Which solvable potential comes closest to a Coulomb potential with core polarization?

In the continuum in three dimensions, H = −½∇² + V(r) in atomic units, with V(r) = −1/r − 3/(r² + 4)². With n radial nodes, bound the levels (n = 1, ℓ = 2), (n = 2, ℓ = 1), (n = 0, ℓ = 4) and (n = 0, ℓ = 6) by pointwise comparison with solvable potentials. Errors, in brackets, are relative to the binding energy.

Bounds are rounded outwards (lower ones down, upper ones up). Errors and the gap come from the printed numbers.

Let U be V plus the centrifugal term. If U − W ≥ c everywhere, min–max puts each level above c plus W's level, and U − W ≤ c puts it below. Each c is proved in interval arithmetic, for rounded parameters. Only some of the forms tried are listed. On each side the last is the best, leaving aside any that barely improves on a simpler one or whose fitted range far exceeds the state's radius. Errors are measured from the middle of the node count's interval.

For n = 1, ℓ = 2, U = −1/r − 3/(r² + 4)² + 3/r², and a validated node count gives −0.031687 < E < −0.031686.
- The Kratzer form, W = ½[s(s − 1)/r² − b/r], has the level ½[−b²/(2n + 2s)²]. With s = 2.9 and b = 1.95: W = 2.755/r² − 0.975/r and U − W ≥ −0.000661, tightest at r ≈ 18. Adding ½[−(1.95/7.8)²] ≈ −0.031250 gives E ≥ −0.03192 (0.74%).
- The oscillator form, W = ½[s(s − 1)/r² + b²r²], has the level ½[b(4n + 2s + 1)]. With s = 3 and b = 0.00615: W = 3/r² + 0.00001891125r² and U − W ≤ −0.05035, tightest at r ≈ 30. Adding ½[0.00615·11] ≈ 0.03383 gives E ≤ −0.0165 (48%).
- Coulomb, with s = 3 and b = 2: W = 3/r² − 1/r and U − W ≤ 0, tightest at r = ∞. Adding ½[−(2/8)²] ≈ −0.031250 gives E ≤ −0.03125 (1.4%).
- From above, the search found no gain, after rounding, from moving s away from 3 in the Coulomb and oscillator forms.
The gap is 2.1%. This is how far the two best curves lie from U:
r | 4.5 | 10 | 21 | 28 | 36
probability inside r | 2% | 15% | 48% | 85% | 98%
Kratzer, below | 0.002103 | 0.000334 | 0.000011 | 0.000076 | 0.000154
Coulomb, above | 0.005101 | 0.000277 | 0.000015 | 0.000005 | 0.000002

For n = 2, ℓ = 1, U = −1/r − 3/(r² + 4)² + 1/r², and a validated node count gives −0.032533 < E < −0.032532.
- Coulomb, with s = 2 and b = 2.25: W = 1/r² − 1.125/r and U − W ≥ 0, tightest at r = ∞. Adding ½[−(2.25/8)²] ≈ −0.03955 gives E ≥ −0.0396 (22%).
- Kratzer, with s = 1.84 and b = 1.96: W = 0.7728/r² − 0.98/r and U − W ≥ −0.000543, tightest at r ≈ 2.2. Adding ½[−(1.96/7.68)²] ≈ −0.032566 gives E ≥ −0.03311 (1.8%).
- Oscillator, with s = 2 and b = 0.00365: W = 1/r² + 0.00000666125r² and U − W ≤ −0.03556, tightest at r ≈ 42. Adding ½[0.00365·13] ≈ 0.02373 gives E ≤ −0.0118 (64%).
- Coulomb, with s = 2 and b = 2: W = 1/r² − 1/r and U − W ≤ 0, tightest at r = ∞. Adding ½[−(2/8)²] ≈ −0.03125 gives E ≤ −0.0312 (4.1%).

For n = 0, ℓ = 4, U = −1/r − 3/(r² + 4)² + 10/r², and a validated node count gives −0.0200147 < E < −0.0200146.
- Kratzer, with s = 4.95 and b = 1.97: W = 9.77625/r² − 0.985/r and U − W ≥ −0.0002554, tightest at r ≈ 29. Adding ½[−(1.97/9.9)²] ≈ −0.0197985 gives E ≥ −0.020054 (0.20%).
- Oscillator, with s = 5 and b = 0.00612: W = 10/r² + 0.0000187272r² and U − W ≤ −0.05019, tightest at r ≈ 30. Adding ½[0.00612·11] ≈ 0.03366 gives E ≤ −0.0165 (18%).
- Coulomb, with s = 5 and b = 2: W = 10/r² − 1/r and U − W ≤ 0, tightest at r = ∞. Adding ½[−(2/10)²] ≈ −0.0200000 gives E ≤ −0.020000 (0.073%).

For n = 0, ℓ = 6, U = −1/r − 3/(r² + 4)² + 21/r², and a validated node count gives −0.010204909 < E < −0.010204908.
- Kratzer, with s = 6.96 and b = 1.98: W = 20.7408/r² − 0.99/r and U − W ≥ −0.00009688, tightest at r ≈ 51. Adding ½[−(1.98/13.92)²] ≈ −0.01011630 gives E ≥ −0.0102132 (0.081%).
- Oscillator, with s = 7 and b = 0.00242: W = 21/r² + 0.0000029282r² and U − W ≤ −0.02703, tightest at r ≈ 56. Adding ½[0.00242·15] ≈ 0.01815 gives E ≤ −0.0088 (14%).
- Coulomb, with s = 7 and b = 2: W = 21/r² − 1/r and U − W ≤ 0, tightest at r = ∞. Adding ½[−(2/14)²] ≈ −0.010204082 gives E ≤ −0.01020408 (0.0081%).

By these comparisons, the step from (n = 2, ℓ = 1) up to (n = 1, ℓ = 2) is between −0.0008 and 0.0019, which leaves their order open.